The scattering parameter of the finite-range potential √r (1 − r) in two dimensions, |m| = 1, bounded by its Born series

In the continuum in two dimensions, H = −∇² + g v(r) (ħ = 1, mass ½), with v(r) = √r (1 − r) for r < 1 and v = 0 beyond. At zero energy and |m| = 1 the radial function R approaches r − a/r. How tightly do N Born terms confine a at g = 80 and g = −20, and what changes with |m| = 2?

Bounds are rounded outwards (lower ones down, upper ones up), as is the limit on the eigenvalues x, but coefficients in formulas go to the nearest. Percentages, except shares of μ, come from the printed numbers.

Expand R/r = Σ(−g)ⁿfₙ from the free solution f₀ = 1. Later orders are bounded and solve −fₙ₊₁″ − 3fₙ₊₁′/r = v fₙ with fₙ₊₁′(1) = −2fₙ₊₁(1). Then a = m₀g − m₁g² + m₂g³ − …, with mₙ = fₙ₊₁(1).

v f₀ = √r − r^(3/2)
f₁ = 2/35 − 4r^(5/2)/45 + 4r^(7/2)/77
m₀ = 2/99 ≈ 0.02020202
v f₁ = 2√r/35 − 2r^(3/2)/35 − 4r³/45 + 488r⁴/3465 − 4r⁵/77
f₂ = 874/363825 − 8r^(5/2)/1575 + 8r^(7/2)/2695 + 4r⁵/1575 − 61r⁶/20790 + 4r⁷/4851
m₁ = 1/1386 ≈ 0.0007215007
m₂ ≈ 0.00002724203, m₃ ≈ 1.038292×10⁻⁶, m₄ ≈ 3.964475×10⁻⁸, m₅ ≈ 1.514296×10⁻⁹, m₆ ≈ 5.784539×10⁻¹¹

These are moments of a positive measure μ on the eigenvalues x of the Birman–Schwinger kernel K = √v (−∇²)⁻¹ √v, and a = ∫ g dμ/(1 + gx). Here Tr K = 2/35 ≈ 0.057143 and Tr K² = 16/10395 ≈ 0.0015392, which exceeds each x², so 0 < x < 1/25. For g > −25, Jensen's inequality for dμ shows that (2g/99)/(1 + g/28) is below a for repulsion and above it for attraction. For x dμ it gives a ≤ 2g/99 − (g²/1386)/(1 + 0.0377575g). For (1 − 25x)dμ, whose mean is (m₁ − 25m₂)/(m₀ − 25m₁) = 50935/2725569, it gives a ≥ (11799g/2904388)/(1 + 50935g/2725569) + 0.0161395g/(1 + g/25). With m₀m₂ − m₁² ≈ 2.9781×10⁻⁸, m₀m₃ − m₁m₂ ≈ 1.3204×10⁻⁹ and m₁m₃ − m₂² ≈ 6.9999×10⁻¹², the two-point Gauss rule sharpens the first formula to (2g/99 + 0.000174232g²)/(1 + 0.0443388g + 0.000235046g²). Decimals are shown rounded, while these formulas, the Born sums and the bounds use unrounded ones. The tables use such rules for N moments, fixing nodes at the ends of the range as needed (Radau, Lobatto), and gaps are relative to a as found by direct integration.

At g = 80 the series diverges, its radius being below m₀/m₁ ≈ 28.00:
N | Born sum | lower | upper | gap
1 | 1.616 | 0.384 | 1.62 | 273%
2 | −3.001 | 0.419 | 0.517 | 22%
3 | 10.95 | 0.437 | 0.468 | 6.9%
4 | −31.58 | 0.45134 | 0.4611 | 2.2%
5 | 98.33 | 0.45158 | 0.45230 | 0.16%
6 | −298.6 | 0.4521423 | 0.45226 | 0.026%
7 | 914.5 | 0.4521441 | 0.45214959 | 0.0012%
Direct integration (uncertified) gives 0.45214895, so the upper bound has 92% of the slack at N = 4. The hard sphere's a ≤ 1 beats the upper bound up to N = 1.

At g = −20 the sector has no bound state, since 20 < 25:
N | Born sum | lower | upper | gap
1 | −0.4040 | −2.03 | −0.40 | 101%
2 | −0.6926 | −1.85 | −1.41 | 27%
3 | −0.9106 | −1.75 | −1.582 | 10%
4 | −1.077 | −1.670 | −1.61330 | 3.5%
5 | −1.204 | −1.6174 | −1.614177 | 0.20%
6 | −1.300 | −1.61441 | −1.61422475 | 0.011%
Direct integration (uncertified) gives −1.61422553, so the four-term sum misses by 33% and the Gauss rule by 0.057%.

With |m| = 2, R approaches r² − a/r², R/r² = Σ(−g)ⁿfₙ, f₀ = 1 and −fₙ₊₁″ − 5fₙ₊₁′/r = v fₙ with fₙ₊₁′(1) = −4fₙ₊₁(1):
v f₀ = √r − r^(3/2)
f₁ = 1/35 − 4r^(5/2)/65 + 4r^(7/2)/105
m₀ = 1/195 ≈ 0.005128205
v f₁ = √r/35 − r^(3/2)/35 − 4r³/65 + 136r⁴/1365 − 4r⁵/105
f₂ = 76/143325 − 4r^(5/2)/2275 + 4r^(7/2)/3675 + 4r⁵/2925 − 34r⁶/20475 + 4r⁷/8085
m₁ = 2/32175 ≈ 0.00006216006
m₂ ≈ 8.590741×10⁻⁷, m₃ ≈ 1.227966×10⁻⁸
Now Tr K = 1/35 ≈ 0.028571 and Tr K² = 1/4095 ≈ 0.00024420, so 0 < x < 1/63. For g > −63, 0.00208195g/(1 + 0.00663167g) + 0.00304625g/(1 + g/63) ≤ a ≤ g/195 − (2g²/32175)/(1 + 0.0138204g). At g = 80 that is 0.2161 ≤ a ≤ 0.2214, around the integrated 0.21855, a gap of 2.4% instead of 6.9%. The Gauss rule (g/195 + 0.0000284724g²)/(1 + 0.0176733g + 0.0000467028g²) gives a ≥ 0.21840. Numerically, the largest x is 1/68.93 instead of 1/26.18, and its share of μ 78% instead of 92%.